Relaxation rate of a facilitated spin chain with a softened constraint

In equilibrium the sites of an infinite chain independently hold 0 or 1, with probabilities 2/3 and 1/3. Site i is redrawn at rate 1 if at least one of the sets {i − 2}, {i − 1}, {i + 1} and {i + 2} holds only 1's, and at rate 1/10 otherwise. Bound the generator's gap Δ.

All bounds are rounded outwards (lower ones down, upper ones up). The percentage width comes from the printed bounds, as does the percentage after “at least”, which is rounded down.

Minus the generator is H = Σhᵢ, where hᵢ = g(1 − average over site i), and the rate g depends on the context, which is written with a dot for that site. Comparison with independent sites gives Δ ≥ 1/10.

On 2 free sites (in parentheses) between fixed ones, the nonzero blocks of H are
00(00,01,10,11)00: [[2,−1,−1,0], [−2,12,0,−10], [−2,0,12,−10], [0,−20,−20,40]]/30, characteristic polynomial x(5x − 2)(5x² − 9x + 1), eigenvalues 0, (9 − √61)/10, 2/5, (9 + √61)/10
00(00,01,10,11)01 (and 1 more with this spectrum): [[11,−10,−1,0], [−20,30,0,−10], [−2,0,12,−10], [0,−20,−20,40]]/30, characteristic polynomial x(x − 1)(10x² − 21x + 5), eigenvalues 0, (21 − √241)/20, 1, (21 + √241)/20
00(00,01,10,11)10 (and 12 more with this spectrum): [[2,−1,−1,0], [−2,3,0,−1], [−2,0,3,−1], [0,−2,−2,4]]/3, eigenvalues 0, 1 (×2), 2

On 3 free sites, the slowest blocks of H are
00(000,001,010,011,100,101,110,111)00: [[3,−1,−1,0,−1,0,0,0], [−2,22,0,−10,0,−10,0,0], [−2,0,22,−10,0,0,−10,0], [0,−20,−20,50,0,0,0,−10], [−2,0,0,0,22,−10,−10,0], [0,−20,0,0,−20,50,0,−10], [0,0,−20,0,−20,0,50,−10], [0,0,0,−20,0,−20,−20,60]]/30, characteristic polynomial x(2x − 3)(5x² − 12x + 5)²(5x² − 15x + 2), eigenvalues 0, (15 − √185)/10, (6 − √11)/5 (×2), 3/2, (6 + √11)/5 (×2), …
00(000,001,010,011,100,101,110,111)01 (and 1 more with this spectrum): [[12,−10,−1,0,−1,0,0,0], [−20,40,0,−10,0,−10,0,0], [−2,0,22,−10,0,0,−10,0], [0,−20,−20,50,0,0,0,−10], [−2,0,0,0,22,−10,−10,0], [0,−20,0,0,−20,50,0,−10], [0,0,−20,0,−20,0,50,−10], [0,0,0,−20,0,−20,−20,60]]/30, characteristic polynomial x(x − 1)(x − 2)(5x² − 12x + 5)(5x³ − 24x² + 30x − 7), eigenvalues 0, 0.301, (6 − √11)/5, 1, 1.60, …

Upper bounds. A test function Σₓe^(ikx)uₓ gives Δ ≤ f/S, its Dirichlet form over its variance, per site. Below, [w] is 1 where the string w occurs and 0 elsewhere. For u = [000000] at k = 0, f sums probability × rate × |change|² over one direction of each move that contributes: 00000(1→0)00000 0.00578 × 1/15 × 36; 00000(1→0)00001 0.00289 × 1/15 × 25; 00000(1→0)0001 256/59049 × 1/15 × 16; 00000(1→0)001 128/19683 × 1/15 × 9; 00000(1→0)01 64/6561 × 2/3 × 4; 00000(1→0)1 32/2187 × 2/3 × 1; 10000(1→0)00000 0.00289 × 1/15 × 25; 10000(1→0)00001 0.00145 × 1/15 × 16; 10000(1→0)0001 128/59049 × 1/15 × 9; 10000(1→0)001 64/19683 × 1/15 × 4; 10000(1→0)01 32/6561 × 2/3 × 1; 1000(1→0)00000 256/59049 × 1/15 × 16; 1000(1→0)00001 128/59049 × 1/15 × 9; 1000(1→0)0001 64/19683 × 1/15 × 4; 1000(1→0)001 32/6561 × 1/15 × 1; 100(1→0)00000 128/19683 × 1/15 × 9; 100(1→0)00001 64/19683 × 1/15 × 4; 100(1→0)0001 32/6561 × 1/15 × 1; 10(1→0)00000 64/6561 × 2/3 × 4; 10(1→0)00001 32/6561 × 2/3 × 1; 1(1→0)00000 32/2187 × 2/3 × 1. S is the Fourier sum of the covariances at all distances, and both come from unrounded values. The best few distinct bounds from each length of string, with k the best multiple of π/2 or π/3 for each u:
u | mean | covariance at distance 0, 1, … | k | S | f | Δ ≤
[0] | 2/3 | 2/9 | 0 | 2/9 | 74/405 | 37/45
[00] | 4/9 | 20/81, 8/81 | 0 | 4/9 | 136/405 | 34/45
[01] | 2/9 | 14/81, −4/81 | π | 22/81 | 38/135 | 57/55
[000] | 8/27 | 152/729, 80/729, 32/729 | 0 | 376/729 | 1064/3645 | 133/235
[010] | 4/27 | 92/729, −16/729, 8/729 | π | 140/729 | 656/3645 | 164/175
[0000] | 16/81 | 1040/6561, 608/6561, 320/6561, 128/6561 | 0 | 3152/6561 | 7424/32805 | 464/985
[00000] | 32/243 | 0.114, 0.0704, 0.0412, 0.0217, … | 0 | 7840/19683 | 10000/59049 | 125/294
[000000] | 64/729 | 0.0801, 0.0508, 0.0313, 0.0183, … | 0 | 0.308 | 0.126 | 0.410
Optimizing u on 2, 3, 7, 9 sites (2, 4, 64, 256 parameters, 0.5 s) gives Δ ≤ 0.752, 0.510, 0.352, 0.342 at k = 0.

Lower bounds. Let εₘ be the least nonzero level of m consecutive terms with the worst fixed boundary. Terms more than 2 apart commute, so their products are ≥ 0, and ‖h‖ ≤ 1. Squaring the block and adding its translates, as Knabe did, then gives Δ ≥ (mεₘ − 2²)/(m − 2), which no length below makes positive. More flexibly, a semidefinite program makes Σᵢⱼhᵢhⱼ/(m − |i − j|) − γΣhᵢ/m + Y⊗1 − 1⊗Y ≥ 0 on the block, where Y acts on the excited states of m − 1 terms, within each class of strings that they connect. Over all translates Y cancels and only distant products are missing, so H² ≥ γH and Δ ≥ γ.
m | largest matrix | εₘ ≥ | that boundary | unknowns in Y | γ | seconds
3 | 8 | 0.1398 | 00…00 | 96 | 0.0553 | 0.07
4 | 16 | 0.1605 | 00…00 | 448 | 0.201 | 0.1
5 | 32 | 0.1807 | 00…00 | 1920 | 0.255 | 2
6 | 64 | 0.1995 | 00…00 | 7936 | 0.287 | 84
7 | 128 | 0.2161 | 00…00 | – | not run | 0.1
8 | 256 | 0.2299 | 00…00 | – | not run | 0.5

What mattered at m = 5. Each version of that inequality is limited by a worst block state (uncertified), whose products at distance 0, 1, … add up to about the best γ, in units of its energy.
version | % of its energy in the leading contexts | products by distance | γ
Y = 0 | 00·00: 34, 00·01: 19, 10·00: 19, 00·10: 7, the rest: 21 | 0.699, −0.096, −0.511, 0.032, 0.010 | 0.133
no products beyond distance 2 | 00·00: 55.2, 00·01: 13.5, 10·00: 13.5, 00·10: 4.9, the rest: 12.9 | 0.503, −0.053, −0.308 | 0.142
full | 00·00: 71, 00·01: 9, 10·00: 9, 00·10: 3, the rest: 8 | 0.355, −0.023, −0.174, 0.052, 0.046 | 0.255

So 0.287 ≤ Δ ≤ 0.342, a width of 16% of the upper bound. The level ε₈ ≤ 0.2300, with 12, 12, 13, 13, 13, 13, 12, 12% of its energy on successive terms, lies at least 19% below Δ: the ends put it inside the bulk gap.